Choosing moments to bound the energy of an acyclic C₁₄H₁₆ non-Kekulé diradical in the Hubbard model

The molecule is C₁₄H₁₆, with the SMILES [CH2]C(=C)C(=CC(=C)C(=C)C=C)C([CH2])=C. Its 14 carbons, numbered in that order, have one π orbital each, and the 13 bonds are 1–2–3, 4–5–6–7, 8–9, 10–11, 12–13, 2–4, 4–12, 6–8, 8–10 and 12–14. The Hamiltonian is H = −t Σ hᵢⱼ + U Σ nᵢ↑nᵢ↓, where hᵢⱼ = Σσ (c†ᵢσ cⱼσ + h.c.) hops along a bond. Here t = 1 and U = 4, so energies are in units of t.

E₀ is the lowest energy of this finite lattice model with 14 π electrons. Which of 11 families of constraints raise a lower bound on it most?

Bounds are rounded outwards (lower ones down, upper ones up). Unless stated otherwise, gaps and percentages come from the printed numbers.

The Hückel levels are ±2.253, ±1.959, ±1.414, ±1.232, ±0.630, ±0.413 and 0 (twice), so 14 free electrons leave an open shell, with two in the two orbitals at 0, at a total of −15.80. With the interaction, the best determinant found, with Sᶻ = 1, gives E₀ ≤ −5.9823, and a matrix-product state of bond dimension 200 gives E₀ ≤ −7.2460. Their difference, 1.2637, serves as the correlation energy.

A ground state makes the matrix ⟨A†B⟩ positive semidefinite for A, B in any list of operators, and has ⟨A†(Σnᵢ − 14)⟩ = 0, so the least ⟨H⟩ under these conditions is a lower bound. The first list has 1, cᵢσ, nᵢ, nᵢ↑nᵢ↓, cᵢ↑cᵢ↓, the spins Sᵢ and their adjoints. Averaging over spin rotations, particle–hole conjugation and the eight permutations of the atoms that preserve H leaves 232 unknown moments, and the bound is −15.8024, which up to rounding is no better than dropping the interaction. No state has the optimal moments found. They make atom 8 empty, single and double with probabilities p₀ = 0.000, p₁ = 1.000 and p₂ = 0.000, for which Cauchy–Schwarz limits √(⟨h₆₈⟩² + ⟨h₈₉⟩² + ⟨h₈,₁₀⟩²) to √(8p₁)(√p₀ + √p₂) = 0.00, yet they have √(0.737² + 1.658² + 0.828²) = 1.99.

At atom 2 the equations of motion are
  [c₂↑, H] = −c₁↑ − c₃↑ − c₄↑ + 4n₂↓c₂↑,
  [n₂↓c₂↑, H] = 4n₂↓c₂↑ − (n₂↓c₁↑ − S⁻₂c₁↓ + c†₁↓c₂↑c₂↓) − (n₂↓c₃↑ − S⁻₂c₃↓ + c†₃↓c₂↑c₂↓) − (n₂↓c₄↑ − S⁻₂c₄↓ + c†₄↓c₂↑c₂↓).
They suggest some of these 11 candidates, each taken together with adjoints, spin-rotated images and i ↔ j:
- Hubbard operators: nᵢ↓cᵢ↑ on the 14 atoms
- bond hops: c†ᵢσ cⱼσ′ on the 13 bonds
- bond pairs: cᵢσ cⱼσ′ on the 13 bonds
- spin-dressed electrons: Sᶻᵢcⱼ↑ + S⁻ᵢcⱼ↓ on the 13 bonds
- charge-dressed electrons: nᵢcⱼ↑ on the 13 bonds
- pair-dressed holes: c†ⱼ↓cᵢ↑cᵢ↓ on the 13 bonds
- spin-3/2 operators: S⁺ᵢcⱼ↓ on the 13 bonds
- spin-dressed Hubbard operators: Sᶻᵢ(nⱼ↓ − ½)cⱼ↑ + S⁻ᵢ(nⱼ↑ − ½)cⱼ↓ on the 13 bonds
- distant spin dressings: Sᶻᵢcₖ↑ + S⁻ᵢcₖ↓ on the 17 pairs i, k two bonds apart
- distant pair dressings: c†ₖ↓cᵢ↑cᵢ↓ on the 17 pairs i, k two bonds apart
- three-site density matrices: ρ ⪰ 0 on the 17 connected triples

Each round tries every candidate left. The table gives the share of the remaining gap that it closes, and the best is kept. A row ends when its family is kept. We stop after six rounds. Figures for sets whose bounds aren't printed use unrounded values.

candidate | round 1 | round 2 | round 3 | round 4 | round 5 | round 6
Hubbard operators | 85%
bond hops | 85% | 13% | 22% | 1% | 0.3% | 1%
bond pairs | 54% | 0% | 0% | 0% | 0% | <0.1%
spin-dressed electrons | 0% | 59%
charge-dressed electrons | 66% | 19% | 6% | 7% | 5% | 11%
pair-dressed holes | 55% | 8% | 4% | 4% | 2% | 13%
spin-3/2 operators | 0% | 0% | 38% | <0.1% | 0% | 0%
spin-dressed Hubbard operators | 0% | 29% | 27% | 29%
distant spin dressings | 0% | 37% | 63%
distant pair dressings | 0% | 3% | 1% | 1% | 2% | 4%
three-site density matrices | 77% | 31% | 53% | 9% | 16%

round | added | moments | largest block | seconds for the kept set | E₀ ≥ | gap/correlation energy
1 | Hubbard operators | 301 | 20 | 0.1 | −8.4944 | 99%
2 | spin-dressed electrons | 522 | 38 | 0.2 | −7.7620 | 41%
3 | distant spin dressings | 997 | 60 | 0.8 | −7.4362 | 15%
4 | spin-dressed Hubbard operators | 1465 | 78 | 1.9 | −7.3812 | 11%
5 | three-site density matrices | 1703 | 78 | 3.9 | −7.3589 | 8.9%
6 | pair-dressed holes | 2213 | 96 | 6.8 | −7.3444 | 7.8%

The spin-dressed electrons work together with the Hubbard operators: they raise the bound by under 0.001 in round 1, but by 0.7324 in round 2. Once the Hubbard operators are in, the gain from bond hops falls from 7.301 to 0.162. Leaving one family out of the final set multiplies its gap by 4.0 (Hubbard operators), 2.2 (spin-dressed electrons), 1.53 (distant spin dressings), 1.48 (spin-dressed Hubbard operators), 1.34 (three-site density matrices) and 1.15 (pair-dressed holes).

Here are some uncertified moments of the optima found, beside the symmetry-averaged trial state's. Spin correlations are left out where the energy needn't fix them yet.

moment | round 1 | round 2 | round 6 | trial state
⟨n₁↑n₁↓⟩ | 0.046 | 0.053 | 0.056 | 0.057
⟨n₂↑n₂↓⟩ | 0.119 | 0.115 | 0.121 | 0.120
⟨n₄↑n₄↓⟩ | 0.099 | 0.109 | 0.118 | 0.116
⟨n₅↑n₅↓⟩ | 0.081 | 0.091 | 0.099 | 0.099
⟨n₆↑n₆↓⟩ | 0.112 | 0.117 | 0.119 | 0.118
⟨h₁₂⟩ | 1.051 | 0.993 | 0.979 | 0.989
⟨h₂₄⟩ | 0.783 | 0.736 | 0.702 | 0.649
⟨h₄₅⟩ | 1.020 | 1.072 | 1.118 | 1.143
⟨h₅₆⟩ | 0.914 | 0.852 | 0.803 | 0.728
⟨h₆₇⟩ | 1.104 | 1.115 | 1.137 | 1.199
⟨S₁·S₂⟩ | – | −0.378 | −0.338 | −0.345
⟨S₂·S₄⟩ | – | −0.250 | −0.159 | −0.133
⟨S₄·S₅⟩ | – | −0.420 | −0.401 | −0.406
⟨S₅·S₆⟩ | – | −0.287 | −0.215 | −0.174

The mean occupations per one-electron orbital, each rounded on its own, are:

level | round 1 | round 2 | round 6 | trial state
−2.253 | 1.914 | 1.862 | 1.857 | 1.847
−1.959 | 1.891 | 1.843 | 1.831 | 1.818
−1.414 | 1.817 | 1.774 | 1.752 | 1.749
−1.232 | 1.776 | 1.762 | 1.748 | 1.739
−0.630 | 1.533 | 1.599 | 1.612 | 1.616
−0.413 | 1.382 | 1.470 | 1.481 | 1.518
0.000 | 1.000 | 1.000 | 1.000 | 1.000
0.413 | 0.618 | 0.530 | 0.519 | 0.482
0.630 | 0.467 | 0.401 | 0.388 | 0.384
1.232 | 0.224 | 0.238 | 0.252 | 0.261
1.414 | 0.183 | 0.226 | 0.248 | 0.251
1.959 | 0.109 | 0.157 | 0.169 | 0.182
2.253 | 0.086 | 0.138 | 0.143 | 0.153

With the multipliers checked in interval arithmetic, the families kept give −7.3444 ≤ E₀ ≤ −7.2460. For other values of U, here is the bracket with the first list and Hubbard operators, and the share of it that one more family closes.

U | 1 | 2 | 8 | 16
E₀ ≤ | −12.855 | −10.496 | −4.167 | −2.173
E₀ ≥ | −13.191 | −11.225 | −5.500 | −3.088
bond hops | 2% | 8% | 11% | 7%
bond pairs | 0% | 0% | 0% | 0%
spin-dressed electrons | 64% | 62% | 59% | 61%
charge-dressed electrons | 16% | 18% | 20% | 17%
pair-dressed holes | 12% | 10% | 5% | 2%
spin-3/2 operators | 0% | 0% | 0% | 0%
spin-dressed Hubbard operators | 16% | 21% | 52% | 64%
distant spin dressings | 64% | 53% | 23% | 11%
distant pair dressings | 16% | 7% | 1% | 0.1%
three-site density matrices | 44% | 33% | 33% | 35%